The order of the low levels of HeH₅⁵⁺ (centred trigonal bipyramid, R = 2 bohr)

Two electrons move in the continuum around fixed nuclei: H(2) and H(3) are the poles of a trigonal bipyramid and He, H(4) and H(5) its equator, all at a distance R from H(1) at its centre, where R = 2. In atomic units Ĥ = h₁ + h₂ + 1/r₁₂, with h = −∇²/2 − 1/r_H(1) − 1/r_H(2) − 1/r_H(3) − 2/r_He − 1/r_H(4) − 1/r_H(5). Energies omit the nuclear repulsion, 4·1/2 + 2/2 + 4·1/2.828 + 2·2/2.828 + 1/3.464 + 2·2/3.464 + 1/4 ≈ 7.522. The point group is C2v, with H(1) at (0, 0, −0.29), H(2) at (0, 2.00, −0.29), He at (0, 0, 1.71) and H(4) at (1.73, 0, −1.29) and the others placed by symmetry. Levels are numbered 1¹A₁, 2¹A₁, … in each sector. How much of their order can be proved?

Bounds are rounded outwards (lower ones down, upper ones up). Gaps come from the printed numbers.

The states of h below −1.26 are counted by the eigenvalues above 1 of its Birman–Schwinger kernel. Expanding that in 1710 Sturmians, with a bound on the rest, shows that eigenvalue number 23 is at most 0.976, so there are only 22: 10×a₁ + 5×b₂ + 5×b₁ + 2×a₂. Gaussian orbitals |i⟩ approximate those, and b₁ + b₂ + a₁ more allow for correlation. Bounds on their residuals prove h ≥ Σ eᵢ|i⟩⟨i| − 1.26(1 − P), where P projects on all 25. These are the main ones used below, with their radius about the centre of charge, their mean inverse distance from each kind of centre (which shows where they sit) and their e:

orbital | √⟨r²⟩ | ⟨1/r_H(1)⟩ | ⟨1/r_H(2)⟩ | ⟨1/r_He⟩ | ⟨1/r_H(4)⟩ | e
1a₁ | 1.71 | 0.64 | 0.39 | 1.76 | 0.32 | −3.867
2a₁ | 1.52 | 1.09 | 0.49 | 0.74 | 0.49 | −3.278
1b₂ | 2.00 | 0.59 | 0.70 | 0.43 | 0.38 | −2.699
1b₁ | 2.08 | 0.60 | 0.39 | 0.38 | 0.67 | −2.588
3a₁ | 2.2 | 0.59 | 0.43 | 0.45 | 0.64 | −2.348
4a₁ | 2.3 | 0.70 | 0.69 | 0.39 | 0.36 | −2.278

Without repulsion a configuration has its bare energy, the sum of its e. A state with an electron outside P is only known to lie above −3.867 − 1.26 = −5.127, a ceiling on every bound from these orbitals. Bazley's projection restores part of the repulsion: by Cauchy–Schwarz, 1/r₁₂ is at least the operator that is (Q r₁₂ Q)⁻¹ on a set Q of configurations and 0 elsewhere, so that replacement lowers every level. Here Q holds all 625 products, and the true Ĥ in the same space gives upper bounds (35 s). Each gap is relative to the level's distance below the one-electron ion at −3.865.

level | leading configuration (uncertified) | its bare energy | lower | upper | gap
1¹A₁ | (1a₁)² 69% | −3.867 − 3.867 = −7.734 | −6.952 | −6.898 | 1.8%
1³A₁ | 1a₁ 2a₁ 98% | −3.867 − 3.278 = −7.145 | −6.706 | −6.692 | 0.50%
2¹A₁ | 1a₁ 2a₁ 62% | −3.867 − 3.278 = −7.145 | −6.438 | −6.322 | 4.7%
1³B₂ | 1a₁ 1b₂ 98% | −3.867 − 2.699 = −6.566 | −6.162 | −6.149 | 0.57%
1¹B₂ | 1a₁ 1b₂ 95% | −3.867 − 2.699 = −6.566 | −6.136 | −6.119 | 0.75%
1³B₁ | 1a₁ 1b₁ 97% | −3.867 − 2.588 = −6.455 | −6.089 | −6.077 | 0.54%
1¹B₁ | 1a₁ 1b₁ 95% | −3.867 − 2.588 = −6.455 | −6.075 | −6.062 | 0.59%
3¹A₁ | (2a₁)² 85% | −3.278 − 3.278 = −6.556 | −5.963 | −5.921 | 2.0%
2³A₁ | 1a₁ 3a₁ 94% | −3.867 − 2.348 = −6.215 | −5.851 | −5.831 | 1.0%
4¹A₁ | 1a₁ 3a₁ 56% | −3.867 − 2.348 = −6.215 | −5.812 | −5.775 | 1.9%
3³A₁ | 1a₁ 4a₁ 96% | −3.867 − 2.278 = −6.145 | −5.769 | −5.746 | 1.2%
5¹A₁ | 1a₁ 4a₁ 65% | −3.867 − 2.278 = −6.145 | −5.737 | −5.691 | 2.5%
2³B₂ | 2a₁ 1b₂ 96% | −3.278 − 2.699 = −5.977 | −5.562 | −5.546 | 0.95%

The same calculation puts every other level at −5.491 or above, so exactly 7·1 + 6·3 = 25 states lie lower, counting each level's spin and spatial degeneracy. The proved order is 1¹A₁ < 1³A₁ < 2¹A₁ < 1³B₂ < 1¹B₂ < 1³B₁ < 1¹B₁ < 3¹A₁ < 2³A₁ < 4¹A₁ < 3³A₁ < 5¹A₁ < 2³B₂. Repulsion puts 1¹B₁ below 3¹A₁, although 1a₁ 1b₁ starts 0.101 above (2a₁)².

Separate Temple–Lehmann bounds with correlated Gaussians narrow 1¹A₁ to [−6.90907, −6.90736], 1³A₁ to [−6.6938811, −6.6938043], 1³B₂ to [−6.150997, −6.150854], 2³A₁ to [−5.8418, −5.8347] and 3³A₁ to [−5.7579, −5.7506].

Where one configuration makes up at least half of both a triplet and a singlet of the same symmetry, the best of these enclosures test Hund's rule. The means are those of the pure configuration in each spin:

configuration | levels | ⟨r₁₂⟩ | ⟨1/r₁₂⟩ | singlet − triplet | lower level
1a₁ 2a₁ | 1³A₁, 2¹A₁ | 2.41, 1.92 | 0.466, 0.770 | [0.2558043, 0.3718811] | triplet
1a₁ 1b₂ | 1³B₂, 1¹B₂ | 2.62, 2.47 | 0.430, 0.485 | [0.014854, 0.031997] | triplet
1a₁ 1b₁ | 1³B₁, 1¹B₁ | 2.87, 2.77 | 0.394, 0.432 | [0.002, 0.027] | triplet
1a₁ 3a₁ | 2³A₁, 4¹A₁ | 2.99, 2.93 | 0.397, 0.475 | [0.0227, 0.0668] | triplet
1a₁ 4a₁ | 3³A₁, 5¹A₁ | 2.82, 2.77 | 0.403, 0.447 | [0.0136, 0.0669] | triplet